Free energy of a spin-3/2 Heisenberg cluster on a 2×3 patch of the triangular lattice

Quantum spins a, b, c, d, e, f of size 3/2 have H = ΣJ S·S′ = a·b + a·e + b·c + b·f + d·e + e·f − (a·d + b·e + c·f). With ħ and Boltzmann's constant 1, bound F = −T ln Z at T = 5.

Bounds are rounded outwards (lower ones down, upper ones up), and the gaps between them come from the printed numbers.

There are 4⁶ = 4096 states. With X = S(S + 1) = 15/4, the means mₙ of Hⁿ over them are m₁ = 0, m₂ = ΣJ²XX′/3 = (6×(15/4)² + 3×(15/4)²)/3 = 675/16 and, with four triangles, abe, ade, bcf and bef, m₃ = (2/3)ΣΠ(JX) − ΣJ³XX′/6 = (2/3)(−4×3375/64) − (675/16)/6 = −4725/32. Exact integer traces give the next ones as 1381245/256, −13367925/256, 5024225535/4096.

Adding angular momenta, b·(a + c + f) ≥ −33/4, −a·d ≥ −9/4, e·(a + d + f) ≥ −33/4, −b·e ≥ −9/4 and −c·f ≥ −9/4, so H ≥ −93/4. Likewise b·(a + c + f) ≤ 27/4, −a·d ≤ 15/4, e·(a + d + f) ≤ 27/4, −b·e ≤ 15/4 and −c·f ≤ 15/4, so H ≤ 99/4.

Z/4096 is the mean over the spectrum of φ(x) = exp(−(1/5)x), whose derivatives alternate in sign. A Gauss, Radau or Lobatto rule replaces the spectrum by a few weighted nodes with the same first K moments. It fixes none, one or both of those two ends as nodes, and the others are the roots of an orthogonal polynomial. By Hermite's remainder it overestimates Z if it has a node at −93/4, and otherwise underestimates it.
K = 2: Radau gives (75/1036) φ(−93/4) + (961/1036) φ(225/124) ≈ 7.571 + 0.645, so F ≥ −52.120.
   Radau gives (363/388) φ(−75/44) + (25/388) φ(99/4) ≈ 1.3156 + 0.0005, so F ≤ −42.962.
K = 3: Lobatto gives 0.045796 φ(−93/4) + 0.92598 φ(125/316) + 0.02822 φ(99/4) ≈ 4.7896 + 0.8555 + 0.0002, so F ≥ −50.243.
   Gauss, from the roots of 16x² + 56x − 675, gives 0.369924 φ((−7 − 2√181)/4) + 0.630076 φ((−7 + 2√181)/4) ≈ 2.0156 + 0.2329, so F ≤ −45.640.
K = 4: Radau, from the roots of 200160x² − 119204x − 6956775, gives 0.01430 φ(−93/4) + 0.489548 φ(−5.60517) + 0.4962 φ(6.201) ≈ 1.4956 + 1.5019 + 0.1436, so F ≥ −47.312.
   Radau, from the roots of 105120x² + 658804x − 3938925, gives 0.2820282 φ(−10.01036) + 0.7115 φ(3.743) + 0.006459 φ(99/4) ≈ 2.0882 + 0.3366 + 5×10⁻⁵, so F ≤ −46.017.
K = 5: Lobatto, from the roots of x² + 1.7246x − 35.674, gives 0.0105832 φ(−93/4) + 0.407806 φ(−6.8970) + 0.579037 φ(5.1724) + 0.00257380 φ(99/4) ≈ 1.107 + 1.620 + 0.206 + 2×10⁻⁵, so F ≥ −46.969.
   Gauss, from the roots of x³ + 8.7466x² − 97.280x − 221.34, gives 0.0977187 φ(−14.4263) + 0.5703 φ(−1.998) + 0.3320 φ(7.678) ≈ 1.7500 + 0.8504 + 0.0715, so F ≤ −46.502.
K = 6: Radau, from the roots of x³ + 2.3035x² − 93.443x + 2.5951, gives 0.005234 φ(−93/4) + 0.18123 φ(−10.899) + 0.57064 φ(0.027791) + 0.2429 φ(8.568) ≈ 0.5474 + 1.6029 + 0.5675 + 0.0438, so F ≥ −46.668.
   Radau, from the roots of x³ + 12.038x² − 76.655x − 344.66, gives 0.071664 φ(−15.543) + 0.5166 φ(−3.272) + 0.4110 φ(6.777) + 0.0007649 φ(99/4) ≈ 1.6045 + 0.9939 + 0.1060 + 5×10⁻⁶, so F ≤ −46.563.

Twenty traces took 18 s. Gaps are relative to −T ln 4096 − F, which is 5.03 at the last row's midpoint, and K = 11 is skipped.
K | F ≥ | F ≤ | gap
6 | −46.668 | −46.563 | 2.1%
7 | −46.642 | −46.614 | 0.56%
8 | −46.6253 | −46.6198 | 0.11%
9 | −46.6241 | −46.6229 | 0.024%
10 | −46.62337 | −46.62317 | 0.0040%
12 | −46.6233035 | −46.6232993 | 8.3×10⁻⁵%
For the lower bound at K = 6, the bond-by-bond floor −117/4 gives −46.736, and the floor −22.84 from a certified diagonalization gives −46.664.

The susceptibility has χT = tr M²e^(−H/T)/Z, with M = ΣSᶻ. The same rules bound that trace, on the spectrum weighted by M², and it is divided by the opposite bound on Z. The mean of M² over all states is ΣX/3 = 15/2, that of M²H is (2/9)ΣJXX′ = 75/8, and higher powers of H give 8675/32, −15195/128, 14207975/512, −368753385/2048. With K = 12:
T | F ≥ | F ≤ | χT ≥ | χT ≤
20 | −167.472 | −167.471 | 6.979 | 6.980
10 | −85.526 | −85.525 | 6.387 | 6.388
5 | −46.624 | −46.623 | 5.247 | 5.248
5/2 | −30.756 | −30.752 | 4.15 | 4.17
5/4 | −25.76 | −25.59 | 3.42 | 4.48